A one-dimensional mixture of three Bose gases and one Fermi gas with contact repulsion

Spinless particles fill an infinite line, with ħ = 1, total density 1 and pair potentials λc δ(x − x′). We bound the ground-state energy per particle, E, at λ = 0.05, 0.2, 0.5 and 2.

Species | Density | Mass | c with A | c with B | c with C | c with D
A (boson) | 0.3 | 1 | 4 | 3 | 3 | 1
B (boson) | 0.2 | 1.25 | 3 | 5 | 1 | 0
C (boson) | 0.2 | 1 | 3 | 1 | 3 | 1
D (fermion) | 0.3 | 2 | 1 | 0 | 1 | –

Bounds on E and e(γ) are rounded outwards (lower ones down, upper ones up). Gaps come from the printed numbers.

A Lieb–Liniger gas of density n, inverse mass μ and coupling g has the energy density μn³e(γ)/2, with γ = g/(μn). Here e rises from γ at weak coupling to π²/3, and is enclosed from its integral equation, at the unrounded γ. The lowest state of any symmetry is bosonic, so this is a lower bound for any set of species that share μ and g. Split H into such pieces, where the μ's of those that hold a species add to at most its 1/mass, and the g's of those that hold a pair to at most its λc. The pieces' energies add to a lower bound. Like fermions never meet, so their coupling counts as ∞.

λ | Piece | n | μ | g | γ | e(γ) ≥ | Energy
0.05 | ABC | 0.7 | 0.32 | 0.05 | 0.223 | 0.1816 | 0.00997
0.05 | ACD | 0.8 | 0.053 | 0.05 | 1.18 | 0.7238 | 0.00982
0.05 | AB | 0.5 | 0.22 | 0.052 | 0.473 | 0.3491 | 0.00480
0.05 | AC | 0.5 | 0.407 | 0.048 | 0.236 | 0.1908 | 0.00485
0.05 | B | 0.2 | 0.26 | 0.148 | 2.85 | 1.310 | 0.00136
0.05 | C | 0.2 | 0.22 | 0.002 | 0.0455 | 0.04147 | 0.00004
0.05 | D | 0.3 | 0.447 | ∞ | ∞ | 3.289 | 0.01985
So E ≥ 0.0506. Unused coupling: AB 0.048, AC 0.002.
0.2 | ABC | 0.7 | 0.33 | 0.2 | 0.866 | 0.5716 | 0.03235
0.2 | ACD | 0.8 | 0.19 | 0.2 | 1.32 | 0.7847 | 0.03817
0.2 | AB | 0.5 | 0.27 | 0.26 | 1.93 | 1.024 | 0.01728
0.2 | AC | 0.5 | 0.21 | 0.14 | 1.33 | 0.7923 | 0.01040
0.2 | B | 0.2 | 0.2 | 0.54 | 13.5 | 2.509 | 0.00201
0.2 | C | 0.2 | 0.27 | 0.06 | 1.11 | 0.6923 | 0.00075
0.2 | D | 0.3 | 0.31 | ∞ | ∞ | 3.289 | 0.01376
So E ≥ 0.1147. Unused coupling: AB 0.14, AC 0.06.
0.5 | ABC | 0.7 | 0.33 | 0.5 | 2.16 | 1.106 | 0.0626
0.5 | ACD | 0.8 | 0.29 | 0.5 | 2.16 | 1.102 | 0.0818
0.5 | AB | 0.5 | 0.344 | 0.91 | 5.29 | 1.815 | 0.0390
0.5 | AC | 0.5 | 0.036 | 0.089 | 4.94 | 1.759 | 0.0040
0.5 | B | 0.2 | 0.126 | 1.09 | 43.3 | 3.006 | 0.0015
0.5 | C | 0.2 | 0.344 | 0.411 | 5.97 | 1.915 | 0.0026
0.5 | D | 0.3 | 0.21 | ∞ | ∞ | 3.289 | 0.0093
So E ≥ 0.200. Unused coupling: AA 0.001, AB 0.09, AC 0.411.
2 | ABC | 0.7 | 0.44 | 2 | 6.49 | 1.982 | 0.1496
2 | ACD | 0.8 | 0.5 | 2 | 5.00 | 1.768 | 0.2263
2 | AB | 0.5 | 0.04 | 2.7 | 135 | 3.194 | 0.0080
2 | AC | 0.5 | 0.02 | 1.3 | 130 | 3.190 | 0.0040
2 | B | 0.2 | 0.32 | 5.3 | 82.8 | 3.136 | 0.0040
2 | C | 0.2 | 0.04 | 0.7 | 87.5 | 3.144 | 0.0005
So E ≥ 0.392. Unused coupling: AB 1.3, AC 0.7.

From above, a group of species shares one Lieb–Liniger wavefunction, with μ averaged over its particles and g over its pairs. Groups that overlap are independent, and add the mean field λc n n′ for each two of their species. Separate domains divide the line; n is then the density inside one, and its energy is weighted by its share.

λ | Group | Domain (share) | n | μ | g | γ | e(γ) ≤ | Energy
0.05 | ABC | 1 (1) | 0.7 | 33/35 | 37/245 | 0.229 | 0.1858 | 0.03004
0.05 | D | 1 (1) | 0.3 | 0.5 | ∞ | ∞ | 3.290 | 0.02221
Mean field adds 0.00750, so E ≤ 0.0598.
0.2 | ABC | 1 (1) | 0.7 | 33/35 | 148/245 | 0.915 | 0.5970 | 0.09653
0.2 | D | 1 (1) | 0.3 | 0.5 | ∞ | ∞ | 3.290 | 0.02221
Mean field adds 0.03000, so E ≤ 0.1488.
0.5 | ABC | 1 (1) | 0.7 | 33/35 | 74/49 | 2.29 | 1.147 | 0.1855
0.5 | D | 1 (1) | 0.3 | 0.5 | ∞ | ∞ | 3.290 | 0.0222
Mean field adds 0.0750, so E ≤ 0.283.
2 | AC | 1 (0.61) | 50/61 | 1 | 6.72 | 8.20 | 2.166 | 0.3638
2 | B | 2 (0.39) | 20/39 | 0.8 | 10 | 24.4 | 2.814 | 0.0592
2 | D | 2 (0.39) | 10/13 | 0.5 | ∞ | ∞ | 3.290 | 0.1460
So E ≤ 0.569.

Method | λ = 0.05 | λ = 0.2 | λ = 0.5 | λ = 2
E ≥, pieces of one species (0.03 s per λ) | 0.0333 | 0.0508 | 0.065 | 0.082
E ≥, pieces of up to two species (0.08 s) | 0.0453 | 0.0921 | 0.154 | 0.260
E ≥, pieces of up to three species (0.1 s) | 0.0506 | 0.1147 | 0.200 | 0.392
E ≥, pieces of up to four species (0.1 s) | 0.0506 | 0.1147 | 0.200 | 0.392
E ≤, all independent | 0.0609 | 0.1609 | 0.341 | 1.183
E ≤, one group | 1.3324 | 1.3324 | 1.333 | 1.333
E ≤, all apart | 0.1647 | 0.3535 | 0.569 | 0.957
E ≤, best grouping | 0.0598 | 0.1488 | 0.283 | 0.569
best gap/upper bound | 15% | 23% | 29% | 31%